Ground state of a quantum graph with one independent loop and ten Dirichlet ends

The wires are AB, AC, AD, BE, CF, EG, EH, FI, GI, HJ, JK, KL, BO, CO, FO, GO, HO, IO, JO, KO, LO, LO of length 1. On each, the Hamiltonian is −d²/dx². At an end marked O, ψ = 0. At the vertices A to L, ψ is continuous and its outgoing slopes add up to zero. Bound the lowest level λ₁.

Bounds are rounded outwards (lower ones down, upper ones up), and the tabulated energies are rounded up. Gaps come from the printed bounds.

The total length is 22, and cutting AD would isolate a part from O, so rearrangement onto an interval with one free end gives λ₁ ≥ π²/1936 ≥ 0.00509.

The torsion function w solves −w″ = 1. Its vertex values, named after the vertices, obey Σ(own − neighbour's)/ℓ = Σℓ/2, summed over a vertex's wires, of lengths ℓ:

6A − 2B − 2C − 2D = 3
−2A + 6B − 2E = 3
−2A + 6C − 2F = 3
−2A + 2D = 1
−2B + 6E − 2G − 2H = 3
−2C + 6F − 2I = 3
−2E + 6G − 2I = 3
−2E + 6H − 2J = 3
−2F − 2G + 6I = 3
−2H + 6J − 2K = 3
−2J + 6K − 2L = 3
−2K + 6L = 3

So (A, B, C, D, E, F, G, H, I, J, K, L) = (1540, 1142, 1022, 1769, 1199, 839, 898, 870, 808, 724, 615, 434)/458.

wire | ℓ | w, with x from the first end | maximum | ∫w | ∫w²
AB | 1 | 770/229 − 169x/458 − x²/2 | 3.362 at A | 3.011 | 9.1321
AC | 1 | 770/229 − 289x/458 − x²/2 | 3.362 at A | 2.880 | 8.4040
AD | 1 | 770/229 + x − x²/2 | 3.862 at D | 3.696 | 13.6810
BE | 1 | 571/229 + 143x/229 − x²/2 | 2.688 at x = 143/229 | 2.639 | 6.9671
CF | 1 | 511/229 + 23x/229 − x²/2 | 2.236 at x = 23/229 | 2.115 | 4.4879
EG | 1 | 1199/458 − 36x/229 − x²/2 | 2.618 at E | 2.373 | 5.6668
EH | 1 | 1199/458 − 50x/229 − x²/2 | 2.618 at E | 2.342 | 5.5297
FI | 1 | 839/458 + 99x/229 − x²/2 | 1.925 at x = 99/229 | 1.881 | 3.5413
GI | 1 | 449/229 + 139x/458 − x²/2 | 2.007 at x = 139/458 | 1.946 | 3.7907
HJ | 1 | 435/229 + 83x/458 − x²/2 | 1.916 at x = 83/458 | 1.824 | 3.3350
JK | 1 | 362/229 + 60x/229 − x²/2 | 1.615 at x = 60/229 | 1.545 | 2.3935
KL | 1 | 615/458 + 24x/229 − x²/2 | 1.348 at x = 24/229 | 1.229 | 1.5237
BO | 1 | 571/229 − 913x/458 − x²/2 | 2.493 at B | 1.330 | 2.2886
CO | 1 | 511/229 − 793x/458 − x²/2 | 2.231 at C | 1.199 | 1.8541
FO | 1 | 839/458 − 305x/229 − x²/2 | 1.832 at F | 0.999 | 1.2796
GO | 1 | 449/229 − 669x/458 − x²/2 | 1.961 at G | 1.064 | 1.4532
HO | 1 | 435/229 − 641x/458 − x²/2 | 1.900 at H | 1.033 | 1.3694
IO | 1 | 404/229 − 579x/458 − x²/2 | 1.764 at I | 0.965 | 1.1928
JO | 1 | 362/229 − 495x/458 − x²/2 | 1.581 at J | 0.874 | 0.9730
KO | 1 | 615/458 − 193x/229 − x²/2 | 1.343 at K | 0.755 | 0.7213
LO | 1 | 217/229 − 205x/458 − x²/2 | 0.9476 at L | 0.557 | 0.3866
LO | 1 | 217/229 − 205x/458 − x²/2 | 0.9476 at L | 0.557 | 0.3866

For a positive function, the least value of −w″/w is a lower bound (Barta), so λ₁ ≥ 1/max w ≥ 0.2589. As a trial state, w gives λ₁ ≤ ∫w/∫w² ≈ 36.814/80.358, at most 0.4582.

Grounding one more vertex (ψ = 0 there) gives a lowest level of at most λ₂. The new torsion function peaks at 2.011 for A, 2.309 for B, 2.463 for C, 2.297 for D, 3.146 for E, 3.352 for F, 3.556 for G, 29/8 for H, 3.602 for I, 3.785 for J, 3.837 for K and 3.856 for L. With A grounded it has B = 183/157, C = 147/157, D = 1/2, E = 627/314, F = 411/314, G = 261/157, H = 261/157, I = 234/157, J = 234/157, K = 411/314, L = 147/157 and peaks on EG and on EH, so Barta gives λ₂ ≥ 0.497.

The energy of w is 36.814/80.358 ≈ 0.4581, and its variance is 22/80.358 − 0.4581² ≈ 0.0639. Temple's bound is 0.4581 − 0.0639/(0.497 − 0.4581), which leaves nothing. Each further step solves −v″ = w and replaces w by v. The table gives its energy and variance, and Temple's bound both with λ₂ ≥ 0.497 and with λ₂ ≥ 0.793, which an exact count of levels proves.

step | upper | variance | lower, with 0.497 | with 0.793 | smaller gap/upper | time so far
1 | 0.4582 | 0.0639 | no bound | 0.2673 | 42% | <1 ms
2 | 0.41422 | 0.005487 | 0.3479 | 0.3997 | 3.5% | 4 ms
3 | 0.40507 | 0.0012 | 0.3920 | 0.4019 | 0.78% | 7 ms
4 | 0.4029094 | 0.000286 | 0.39986 | 0.40217 | 0.18% | 10 ms

With the bound on λ₂ at 1.97 times the last energy, this converges slowly. On a wire of length ℓ, a solution of energy k² is fixed by its end values, which allows an exact count. The number of levels below k² is Σ⌊kℓ/π⌋ plus the number of negative Gaussian pivots of the vertex matrix with diagonal Σ cot kℓ and off-diagonals −1/sin kℓ.

Here every kℓ is below π, so only the pivots count.

k | pivots, A to L | count
0.6341 | 4.08, 3.38, 3.24, 0.298, 2.55, 2.28, 2.83, 2.28, 0.501, 0.884, 0.858, 0.759 | 0
0.6342 | 4.08, 3.38, 3.24, 0.297, 2.55, 2.28, 2.83, 2.28, 0.493, 0.840, 0.686, −0.075 | 1

The count alone gives 0.40208 ≤ λ₁ ≤ 0.40221. The iteration's best lower bound is sharper, so in all 0.40217 ≤ λ₁ ≤ 0.40221.